Two electrons in an elliptic quantum dot

Two electrons in a trap with frequencies 1 and 2 have the relative Hamiltonian H = p² + ¼[x² + 4y²] + λ/r on ℝ², in oscillator units, with λ = 9. E₁ ≤ E₂ ≤ … are its singlet levels that are odd in x and odd in y.

Bounds, including ρ, are rounded outwards (lower ones down, upper ones up). Gaps come from the printed numbers.

At λ = 0, the levels (i + ½) + 2(j + ½), with i odd and j odd, begin with 4.5 at (1, 1), 6.5 at (3, 1), 8.5 at (1, 3), 8.5 at (5, 1), 10.5 at (3, 3), 10.5 at (7, 1) and 12.5 at (1, 5). The tangent 9/r ≥ 13.5/2.84 − 4.5r²/2.84³ takes 0.7858 off each squared trap frequency, leaving modes 0.4628 and 1.7928. So E₁ ≥ 8.136 from 4.7535 + 1.5 × 0.4628 + 1.5 × 1.7928 and E₂ ≥ 9.062 from 4.7535 + 3.5 × 0.4628 + 1.5 × 1.7928.

Trial functions are rᵏ sin lθ exp(−0.35r²), with θ the angle from the x axis and |l| ≤ k ≤ D. H sends rᵏ to (l² − k²)rᵏ⁻² + λrᵏ⁻¹ + (1.4k + 1.4)rᵏ + (0.51 − 0.75 cos²θ)rᵏ⁺², and between l = 2, 4 and 6, cos²θ has diagonal 1/2, 1/2, 1/2 and couplings 1/4 and 1/4.

Levels rise with λ, and if Eₙ₊₁ ≥ ρ, a state with mean η < ρ and variance σ² proves Eₙ ≥ η − σ²/(ρ − η). So start from E₇ ≥ 12.5, and raise λ while the Ritz value of E₆ (D = 28) stays under that.
λ | Ritz values just below η | η − σ²/(ρ − η) | from here on
5 | 8.60, 10.32, 10.71, 12.13 | 12.4420 − (6.4×10⁻⁹)/(12.5 − 12.4420) | E₆ ≥ 12.441
5.75 | 7.27, 8.90, 10.59, 11.01 | 12.3637 − (7.9×10⁻⁹)/(12.441 − 12.3637) | E₅ ≥ 12.363
9 | 8.57, 10.14, 11.71 | 12.2549 − (4.6×10⁻¹⁰)/(12.363 − 12.2549) | E₄ ≥ 12.254

At λ = 9, take ρ = 12.254. On the lowest three Ritz vectors, each negative eigenvalue μ of H − ρ against (H − ρ)² gives one of Lehmann's lower bounds ρ + 1/μ, from E₃ down. E₁'s gap is relative to its Coulomb shift 4.07.
D | functions | E₃ | E₂ | E₁ | σ² for E₁ | gap | time
4 | 4 | [9.12, 13.02] | [7.37, 11.49] | ≤ 8.825 | 0.75 | – | 8 ms
6 | 9 | [9.94, 12.32] | [8.53, 10.51] | ≤ 8.619 | 0.21 | – | 9 ms
8 | 16 | [10.29, 12.00] | [8.64, 10.22] | [8.34, 8.59] | 0.040 | 6.1% | 10 ms
12 | 36 | [11.48, 11.73] | [10.1316, 10.1399] | [8.57479, 8.57495] | 0.00048 | 0.0039% | 20 ms
16 | 64 | [11.7084, 11.7141] | [10.138445, 10.138518] | [8.57490305, 8.57490379] | 2.7×10⁻⁶ | 1.8×10⁻⁵% | 30 ms
24 | 144 | [11.71383296, 11.71383326] | [10.138508699, 10.138508701] | [8.574903639, 8.574903640] | 2.8×10⁻¹¹ | 2.5×10⁻⁸% | 0.095 s
For E₁ alone, ρ = 9.062 would have served too. E₁'s trial state has weights 0.6718, 0.2783, 0.0448, 0.0047, 0.0004 in l = 2, 4, 6, 8, 10, and under 0.0001 in each other l.